An electron in a layer with image forces and an electric field: hypervirial bounds

In effective atomic units, H = −½ d²/dz² − 0.25/z + 0.25z acts in the 1D continuum region 0 < z < 3, with ψ = 0 on both walls. The 1/z term is the attraction to an image charge. The electric force is 0.25, towards the left wall. Use moments of the density to locate E, the second level, and its force on the wall at z = R = 3, meaning −∂E/∂R at fixed potential.

Bounds, including intermediate ones, are rounded outwards (lower ones down, upper ones up). Gaps come from the printed numbers.

With z = 3x and e = 18E, u = ψ obeys −u″ + Qu = eu, where Q = −(3/2)/x + (27/2)x. Let ∫u² dx = 1 and w = u′(1)². For g(0) = 0, the commutator with g∂ + ∂g gives ⟨Dg⟩ = g(1)w, where Dg = ½g‴ + 2(e − Q)g′ − Q′g. So
  g = x: w = 2e + (3/2)⟨1/x⟩ − (81/2)⟨x⟩
  g = x²: w = 4e⟨x⟩ + 9/2 − (135/2)⟨x²⟩
  g = x³: w = 6e⟨x²⟩ + 3 + (15/2)⟨x⟩ − (189/2)⟨x³⟩
  g = x⁴: w = 8e⟨x³⟩ + 12⟨x⟩ + (21/2)⟨x²⟩ − (243/2)⟨x⁴⟩
  g = x⁵: w = 10e⟨x⁴⟩ + 30⟨x²⟩ + (27/2)⟨x³⟩ − (297/2)⟨x⁵⟩
  g = x⁶: w = 12e⟨x⁵⟩ + 60⟨x³⟩ + (33/2)⟨x⁴⟩ − (351/2)⟨x⁶⟩
  g = x⁷: w = 14e⟨x⁶⟩ + 105⟨x⁴⟩ + (39/2)⟨x⁵⟩ − (405/2)⟨x⁷⟩
  g = x⁸: w = 16e⟨x⁷⟩ + 168⟨x⁵⟩ + (45/2)⟨x⁶⟩ − (459/2)⟨x⁸⟩
If Dg > 0 inside and g(1) ≤ 0, the two sides have opposite signs, so no level has that e. Dg is linear in e, so checking two energies excludes all between. The windows below are placed knowing the levels, from local-energy bounds.

g = x − 34x² + 164x³ − 292x⁴ + 222x⁵ − 61x⁶ has g(1) = 0 and
  x·Dg = e(2x − 136x² + 984x³ − 2336x⁴ + 2220x⁵ − 732x⁶) + 3/2 + 339x − (4629/2)x² + 5889x³ − 16161x⁴ + (68943/2)x⁵ − 32967x⁶ + (21411/2)x⁷.
At e = 20 that is 3/2 + 379x − (10069/2)x² + 25569x³ − 62881x⁴ + (157743/2)x⁵ − 47607x⁶ + (21411/2)x⁷, which stays above 1.4 on 0 < x < 1, coming closest near x = 0.58.
At e = 25 that is 3/2 + 389x − (11429/2)x² + 30489x³ − 74561x⁴ + (179943/2)x⁵ − 51267x⁶ + (21411/2)x⁷, which stays above 0.52 on 0 < x < 1, coming closest near x = 0.68.
This excludes 20 ≤ e ≤ 25.

g = x − 11x² − 10x³ + 263x⁴ − 767x⁵ + 964x⁶ − 571x⁷ + 131x⁸ has g(1) = 0 and
  x·Dg = e(2x − 44x² − 60x³ + 2104x⁴ − 7670x⁵ + 11568x⁶ − 7994x⁷ + 2096x⁸) + 3/2 − (159/2)x + (6081/2)x² − 19506x³ + (96861/2)x⁴ − (152007/2)x⁵ + 124773x⁶ − (332469/2)x⁷ + (231255/2)x⁸ − (60129/2)x⁹.
At e = 28 that is 3/2 − (47/2)x + (3617/2)x² − 21186x³ + (214685/2)x⁴ − (581527/2)x⁵ + 448677x⁶ − (780133/2)x⁷ + (348631/2)x⁸ − (60129/2)x⁹, which stays above 0.71 on 0 < x < 1, coming closest near x = 0.31.
At e = 33 that is 3/2 − (27/2)x + (3177/2)x² − 21486x³ + (235725/2)x⁴ − (658227/2)x⁵ + 506517x⁶ − (860073/2)x⁷ + (369591/2)x⁸ − (60129/2)x⁹, which stays above 0.73 on 0 < x < 1, coming closest near x = 0.23.
This excludes 28 ≤ e ≤ 33.

Local-energy bounds show that the second level is the only one between e = 33 and 66, with the next Δ ≈ 48.7 higher. For each degree of g, linear programs extend chains of excluded windows inwards from those two values until the steps become small, each aimed part of the way to the known level and checked exactly. On what is left, any g with g(1) = 1 puts w between the extremes of Dg.
degree | new windows | e ≥ | e ≤ | gap/Δ | w ≥ | w ≤ | seconds
4 | 0 | 33 | 66 | 0.68 | – | – | 0.06
6 | 0 | 33 | 66 | 0.68 | – | – | 0.08
8 | 2 | 36 | 66 | 0.62 | – | – | 0.1
10 | 5 | 40 | 66 | 0.53 | – | – | 0.3
12 | 15 | 41.5 | 43.7 | 0.045 | 67.0 | 72.6 | 0.7
14 | 10 | 41.5 | 42.7 | 0.025 | 67.0 | 70.0 | 0.6
16 | 11 | 41.55 | 42.28 | 0.015 | 67.1 | 69.0 | 0.8
The best of these give 2.308 ≤ E ≤ 2.349, and the force w/(2R³) = w/54 lies between 1.242 and 1.278.

The eigenfunction has e ≈ 41.59, ⟨1/x⟩ ≈ 3.163, ⟨x⟩ ≈ 0.5117 and ⟨x²⟩ ≈ 0.3322 (uncertified), so the first relation reads w ≈ 83.18 + 4.74 − 20.72 ≈ 67.2.